4 + 6 unequal charges on the sphere S³ with the Coulomb repulsion 1/r

10 classical particles lie on the unit sphere in ℝ⁴: 4 of kind A with charge q = 1 and 6 of kind B with charge q = 3. A pair at chord distance r has the energy qq′ times 1/r. Enclose the lowest total energy E₀.

Bounds are rounded outwards (lower ones down, upper ones up). Unless stated otherwise, gaps come from the printed bounds.

With t = x·y = 1 − r²/2, two unit charges have f(t) = 1/(2 − 2t)^(1/2). The zonal polynomials of S³ are P₁ = t, P₂ = (4t² − 1)/3, P₃ = 2t³ − t, P₄ = (16t⁴ − 12t² + 1)/5, … By the addition theorem, Σ_ij z_i z_j P_k(t_ij) ≥ 0 for any weights z.

First take z = q. Then any h = Σ c_k P_k ≤ f with c₁, c₂, … ≥ 0 gives E₀ ≥ [484c₀ − 58h(1)]/2, as Σq = 22 and Σq² = 58. That is the Delsarte–Yudin problem for M = 242/29 ≈ 8.345 equal particles. If their low multipoles vanished, a particle's partners would have Σ t^j = M⟨t^j⟩ − 1, with the uniform average ⟨t^j⟩, that is −1, 1.0862, −1, 0.0431, … The best h of degree m touches f at the nodes t of their Gauss or Radau rule, with weights w, and proves 29 Σ w f. The table uses the unrounded t and w.
m | t (w) | f(t) | lower bound
1 | −0.136 (7.34) | 0.6634 | 141.30
2 | −1 (1.09), 0.014 (6.26) | 0.5000, 0.7120 | 144.97
3 | −0.925 (1.26), 0.028 (6.08) | 0.5097, 0.7172 | 145.148

A single h touches f at the same t for all pairs, whatever their charges. Instead give pairs of the kinds a and b their own h_ab = c_ab + Σ G_k[a, b] P_k ≤ f. If the matrices G_k are positive semidefinite, each multipole term T_k = ½ Σ_ij q_i q_j G_k[a_i, a_j] P_k(t_ij) is nonnegative, and E is a constant plus Σ_pairs qq′(f − h_ab) + Σ T_k. A certificate of degree 3, checked in interval arithmetic, is
h_AA = 0.78735 + 0.5062 P₁ + 0.3272 P₂ + 0.163 P₃
h_AB = 0.77427 + 0.4287 P₁ + 0.2094 P₂ + 0.0589 P₃
h_BB = 0.75139 + 0.3642 P₁ + 0.1341 P₂ + 0.0213 P₃
The G_k pass an exact positivity test, with determinants 0.00057, 2.9×10⁻⁵, 2.7×10⁻⁶. The constant is qq′c_ab for each pair, less ½q² Σ_k G_k[a, a] for each particle:
E₀ ≥ 6 × 0.78735 + 72 × 0.77427 + 135 × 0.75139 − 2 × 0.9964 − 27 × 0.5196 = 145.88719.

Semidefinite programs give the best certificates. The middle columns are the dual optimum's nearest shell with at least 0.05 partners, as t (partners), and are uncertified.
degree | A around A | A around B | B around B | lower bound | seconds
1 | 0.029 (3) | −0.07 (4) | −0.178 (5) | 141.46 | 0.09
2 | 0.289 (3) | 0.127 (3.13) | −0.068 (4.49) | 145.309 | 0.1
3 | 0.519 (0.73) | 0.207 (3.16) | −0.078 (4.34) | 145.893 | 0.2
4 | 0.519 (0.73) | 0.207 (3.16) | −0.078 (4.34) | 145.893 | 0.2
7 | 0.525 (0.7) | 0.2 (3.21) | −0.067 (4.23) | 145.914 | 0.3
14 | 0.525 (0.7) | 0.2 (3.21) | −0.067 (4.23) | 145.914 | 0.6

The best of 800 numerical descents has its nearest pairs in these ranges (up to four in a row).
pairs | t (partners) | energy of all such pairs
A around A | 0.51 (1), −0.75 (2) | 4.1467
A around B | 0.25 to 0.23 (2), 0 (1.33), −0.72 (0.67) | 52.6587
B around B | 0 (2.67), −0.08 (1.33), −0.84 (0.67), −1 (0.33) | 89.2836
So 145.914 ≤ E₀ ≤ 146.089. Relative to the correlation energy (the 34.71 saved over random positions), the gap is 2.7% with a single h of degree 3, and with matrices 13% at degree 1, 2.2% at 2, 0.56% at 3, 0.56% at 4, 0.50% at 7 and 0.50% at 14.

From unrounded values, the last gap comes from f − h on AB pairs (29%), f − h on AA pairs (21%), f − h on BB pairs (16%), T₅ (13%) and other terms, each no larger (21% in all). In the degree-14 certificate, the top eigenvectors of G₁, G₂, …, times the charges, weight a B 2.52, 1.91, 1.04 times as much as an A, against the charge ratio 3.